Consistent marginals for a spin-½ chain with XYY, YYX, XX and Z terms

Each site n ∈ ℤ has a spin ½, with Pauli matrices Xₙ, Yₙ, Zₙ, and

H = Σₙ [−XₙYₙ₊₁Yₙ₊₂ − YₙYₙ₊₁Xₙ₊₂ − 0.5 XₙXₙ₊₁ + 0.25 Zₙ].

Bound the ground-state energy per site, e, by requiring a cluster's density matrix to look translation invariant.

Gaps and percentages come from the printed, rounded numbers, unless stated otherwise.

On sites 1…5, sharing each term equally among its copies gives

K = −(1/3) (X₁Y₂Y₃ + X₂Y₃Y₄ + X₃Y₄Y₅ + Y₁Y₂X₃ + Y₂Y₃X₄ + Y₃Y₄X₅) − (1/8) (X₁X₂ + X₂X₃ + X₃X₄ + X₄X₅) + (1/20) (Z₁ + Z₂ + Z₃ + Z₄ + Z₅),

whose translates add up to H. The lowest of the 32 levels of K is −1.4739. So e ≥ −1.474 (bounds are verified and rounded outwards). Averaged over translations, the true state has the same reduced density matrix (marginal) on sites 1…4 and on 2…5, and minimizing ⟨K⟩ under that condition raises the bound to −1.317. To see what matters, each row below requires one more operator to have the same mean on all its copies in the cluster. Each was picked for its gain and simplicity, from up to 13 tried at that step.

operator | copies' means in the previous optimal density matrix | e ≥ | part of the full gain so far | lost if only this row is dropped (from unrounded values)
Zₙ | −0.48, −0.10, −0.06, −0.10, −0.48 | −1.444 | 19% | 24%
YₙYₙ₊₂ | 0.07, 0.35, 0.07 | −1.424 | 32% | 27%
XₙXₙ₊₁ | 0.70, 0.50, 0.50, 0.70 | −1.409 | 41% | 21%
XₙYₙ₊₁Yₙ₊₂ | 0.45, 0.68, 0.48 | −1.390 | 54% | 13%
XₙZₙ₊₁ | 0.12, 0.23, −0.10, 0.41 | −1.383 | 58% | 4%

The multipliers of these conditions add terms that cancel between translates. Rounded, they give the certificate

K′ = −0.41 X₁Y₂Y₃ − 0.205 X₂Y₃Y₄ − 0.385 X₃Y₄Y₅ − 0.335 Y₁Y₂X₃ − 0.33 Y₂Y₃X₄ − 0.335 Y₃Y₄X₅ − 0.045 X₁X₂ − 0.14 X₂X₃ − 0.295 X₃X₄ − 0.02 X₄X₅ − 0.005 Z₁ + 0.02 Z₂ + 0.195 Z₃ + 0.035 Z₄ + 0.005 Z₅ − 0.065 Y₁Y₃ + 0.145 Y₂Y₄ − 0.08 Y₃Y₅ + 0.02 X₂Z₃ − 0.03 X₃Z₄ + 0.01 X₄Z₅.

The lowest of the 32 levels of K′ is −1.38602. So e ≥ −1.387. The last row's −1.383 uses the multipliers before rounding, and the full −1.317 uses all the conditions, in separate certificates.

Matrix-product states of bond dimension χ give e ≤ −1.195 (χ = 2), −1.267 (χ = 4), −1.271 (χ = 8) and −1.272 (χ = 16 to 32). The best product state found has −0.975, so the correlation energy is about 0.297. The table's three lower bounds impose no condition, equal means for the terms of H, and equal marginals. The gap from the third to −1.272 is given relative to the correlation energy.

cluster | states | no condition | terms of H | marginals | gap | time
1, 2, 3 | 8 | −2.077 | −2.077 | −2.070 | 269% | 0.4 s
1…4 | 16 | −1.706 | −1.695 | −1.695 | 142% | 0.02 s
1…5 | 32 | −1.474 | −1.428 | −1.317 | 15% | 0.04 s
1…6 | 64 | −1.415 | −1.348 | −1.314 | 14% | 0.2 s
1…7 | 128 | −1.398 | −1.332 | −1.314 | 14% | 3 s

Hence −1.314 ≤ e ≤ −1.272. The lower bound comes from the marginals on sites 1…6, by a separate certificate that is not printed. On sites 1…7, operators outside H close 30% of the gap left at −1.332.

uncertified mean | optimum on 5 spins | on 7 | trial state
XₙYₙ₊₁Yₙ₊₂ | 0.509 | 0.510 | 0.464
YₙYₙ₊₁Xₙ₊₂ | 0.509 | 0.510 | 0.464
XₙXₙ₊₁ | 0.519 | 0.510 | 0.600
Zₙ | −0.160 | −0.153 | −0.173
YₙYₙ₊₂ | 0.188 | 0.193 | 0.126
XₙZₙ₊₁ | 0.001 | 0.032 | 0.083

The optimum has entropy 1.58 bits on sites 1…5 but 1.78 on 1…4, a drop that no translation-invariant state can have. On 1…7 the drop is 0.89 bits.

With coefficient g on O = Zₙ, equal marginals within sites 1…6 and freshly optimized trial states with χ ≤ 16 give:

g | e ≥ | e ≤ | product state | gap | ⟨O⟩ at the optimum | in the trial state
0.125 | −1.300 | −1.255 | −0.966 | 16% | −0.078 | −0.087
0.25 | −1.314 | −1.272 | −0.975 | 14% | −0.153 | −0.173
0.375 | −1.338 | −1.298 | −0.989 | 13% | −0.226 | −0.256
0.5 | −1.371 | −1.336 | −1.010 | 11% | −0.298 | −0.337
0.75 | −1.472 | −1.439 | −1.070 | 8.9% | −0.472 | −0.484